Is there a complete gap above band 2 of a body-centred tetragonal lattice with space group I4₁md?

An atom in the infinite continuum has H = −∇² + V with

V = −2 (cos x cos z − cos y sin z) − 4 cos x cos y cos 2z.

The coordinates are the phases bᵢ·r of the conventional cell's reciprocal basis, so ∇² = ∂x² + ∂y² + 0.75∂z², with energies in units of ħ²b₁²/2m. Reciprocal vectors G = (h, j, l) have integer entries with h + j + l even, and |G|² = h² + j² + 0.75l². Bound Δ = min E₃(k) − max E₂(k), over the whole Brillouin zone of the primitive cell.

Bounds are rounded outwards (lower ones down, upper ones up), and squared distances are rounded up. Percentages and bounds on Δ come from the printed numbers, unless marked “before rounding” or “by slope”.

Term by term V ≥ −(2×2 + 4×1) = −8, and subdividing the cell proves V ≥ v = −6.12. Treated as separate oscillators (uncertified), the wells give Δ ≈ 2.9.

well at (in units of π) | per primitive cell | V | curvatures κ | quanta √(2κ) | lowest level
(0, 1, 0.46) | 2 | −6.11 | 4.12, 5.89, 13.4 | 2.87, 3.43, 5.18 | −0.37
(0, 0, 1.05) | 2 | −2.14 | 1.86, 4.12, 10.2 | 1.93, 2.87, 4.52 | 2.52

Symmetry and time reversal leave 1/16 of the zone, a polyhedron with corners Γ = (0, 0, 0), (1/2, 1/2, 0), (1/2, 1/2, 1/2), (0, 0, 1), (7/8, 0, 0), (1/8, 0, 1), (7/8, 1/8, 0) and (1/8, 1/8, 1), where |k|² ≤ 25/32. Plane waves up to a cutoff give upper bounds. On the rest H(k) ≥ d(G) = (|G| − |k|max)² − 6.12. If every d exceeds 0.5, subtracting Σ V|G⟩⟨G|V/(d − 0.5) over them (Schur) gives a lower matrix, whose levels below 0.5 are lower bounds at every k. Where a coarse search puts the edges, the two matrices give:

G² up to | waves | least d | E₂ at Γ | E₃ at (0, 0, 1)
5 | 27 | (√5.75 − 0.884)² − 6.12 ≈ −3.8 | ≤ −0.50, no lower bound | ≤ 0.48, no lower bound
8 | 63 | (√9.75 − 0.884)² − 6.12 ≈ −1.1 | ≤ −0.95, no lower bound | ≤ 0.30, no lower bound
14 | 145 | (√15.75 − 0.884)² − 6.12 ≈ 3.4 | [−1.092, −1.059] | [0.138, 0.192]
23.75 | 305 | (√25.75 − 0.884)² − 6.12 ≈ 11.4 | [−1.06780, −1.06692] | [0.1746, 0.1759]

With 305 waves, the symmetry points and corners show that Δ ≤ 0.18 + 1.07 = 1.25:

k | levels for V = 0 | lower bands, roughly | E₂ | E₃
Γ | 0, 7/4 (×8) | −1.5 | [−1.07, −1.06] | [0.40, 0.41]
(1/2, 0, 1/2) | 7/16 (×2), 23/16 (×4) | −1.4 | [−1.21, −1.20] | [0.28, 0.29]
(1/2, 1/2, 0) | 1/2 (×2), 5/4 (×4) | −1.3 | [−1.33, −1.32] | [0.33, 0.34]
(1/2, 1/2, 1/2) | 11/16 (×4) | −1.3 | [−1.33, −1.32] | [0.30, 0.31]
(0, 0, 1) | 3/4 (×2), 1 (×4) | −1.3 | [−1.32, −1.31] | [0.17, 0.18]
(7/8, 0, 0) | 0.77 (×3) | −1.3 | [−1.31, −1.30] | [0.18, 0.19]
(7/8, 1/8, 0) | 25/32 (×4) | −1.3 | [−1.32, −1.31] | [0.18, 0.19]

In between, use that H(k) − |k|² is affine in k. Cut the domain into five cells and freeze the two lowest states of each centre. Their top Ritz value is at least E₂ and convex in k, so the corners prove E₂ ≤ −0.53:

corners | top Ritz value there
Γ, (0, 0, 1), (1/8, 0, 1), (1/8, 1/8, 1) | −0.53, −1.25, −1.25, −1.25
Γ, (1/2, 1/2, 0), (1/2, 1/2, 1/2), (7/8, 1/8, 0) | −0.66, −1.25, −1.14, −1.08
Γ, (1/2, 1/2, 1/2), (1/8, 0, 1), (1/8, 1/8, 1) | −0.63, −1.03, −1.13, −1.18
Γ, (1/2, 1/2, 1/2), (7/8, 0, 0), (1/8, 0, 1) | −0.73, −1.11, −0.84, −0.80
Γ, (1/2, 1/2, 1/2), (7/8, 0, 0), (7/8, 1/8, 0) | −0.66, −1.01, −1.15, −1.17

For E₃, cut the domain afresh, and in each cell add to the lower matrix a large multiple of the projector on the centre's two lowest states. That has rank two, so the least eigenvalue μ is still at most E₃. For any point c, μ − |k − c|² is concave in k, so its least value at the corners bounds the whole cell. With rounded entries this gives E₃ ≥ −0.34:

corners | μ there | c | squared distance to c | least difference
Γ, (0, 0, 1), (1/8, 0, 1), (1/8, 1/8, 1) | 0.40, 0.16, 0.17, 0.17 | (0.04, 0.04, 0.66) | 0.33, 0.09, 0.10, 0.11 | 0.06
Γ, (1/2, 1/2, 0), (1/2, 1/2, 1/2), (7/8, 1/8, 0) | 0.10, 0.28, 0.21, 0.01 | (0.49, 0.08, 0.01) | 0.25, 0.18, 0.36, 0.16 | −0.15
Γ, (1/2, 1/2, 1/2), (1/8, 0, 1), (1/8, 1/8, 1) | 0.32, 0.16, 0.13, 0.17 | (0.23, 0.17, 0.6) | 0.36, 0.19, 0.16, 0.14 | −0.04
Γ, (1/2, 1/2, 1/2), (7/8, 0, 0), (1/8, 0, 1) | 0.21, 0.17, −0.06, 0.06 | (0.53, 0, 0.45) | 0.44, 0.26, 0.28, 0.40 | −0.34
Γ, (1/2, 1/2, 1/2), (7/8, 0, 0), (7/8, 1/8, 0) | 0.08, 0.15, 0.06, 0.07 | (0.45, 0.1, 0.1) | 0.22, 0.29, 0.20, 0.19 | −0.14

Conversely, E₂ ≥ −1.0678 at Γ and E₃ ≤ 0.1759 at (0, 0, 1), so Δ ≤ 1.2437. The slack is the distance to that, as a share of its size. Now bisect the worst cell repeatedly, each half keeping its parent's bound if that is better. Here the corner values and distances aren't rounded. For comparison, the last column uses only that √(E + 6.12) has slope at most 1 in k, with at least as many cells.

cells | max E₂ ≤ | min E₃ ≥ | Δ ≥ | slack | time | Δ ≥, by slope
5 + 5 | −0.53 | −0.33 | 0.20 | 84% | 1.0 s | −4.76
8 + 8 | −0.66 | −0.14 | 0.52 | 58% | 2.0 s | −4.13
40 + 40 | −1.00 | 0.11 | 1.11 | 11% | 10 s | −1.81
200 + 200 | −1.0667 | 0.1731 | 1.2398 | 0.31% | 53 s | −0.42

So 1.2398 ≤ Δ ≤ 1.2437, and the gap is complete. Before rounding, the cutoff's uncertainty in the two levels behind the upper bound makes up 55% of this interval. Discarding the cells whose bounds rule them out puts the maximum within 0.23 of Γ, up to symmetry. The oscillator estimate is about 2.3 times the gap.

The same proof at other depths gives:

V scaled by | max E₂ | min E₃ | Δ
0.25 | [1.27, 1.28] | [0.70, 0.72] | [−0.58, −0.55]
0.5 | [0.57, 0.59] | [0.67, 0.68] | [0.08, 0.11]
0.75 | [−0.22, −0.20] | [0.50, 0.53] | [0.70, 0.75]
1 | [−1.0678, −1.0667] | [0.1731, 0.1759] | [1.2398, 1.2437]

The gap opens between 0.25 and 0.5 times this depth.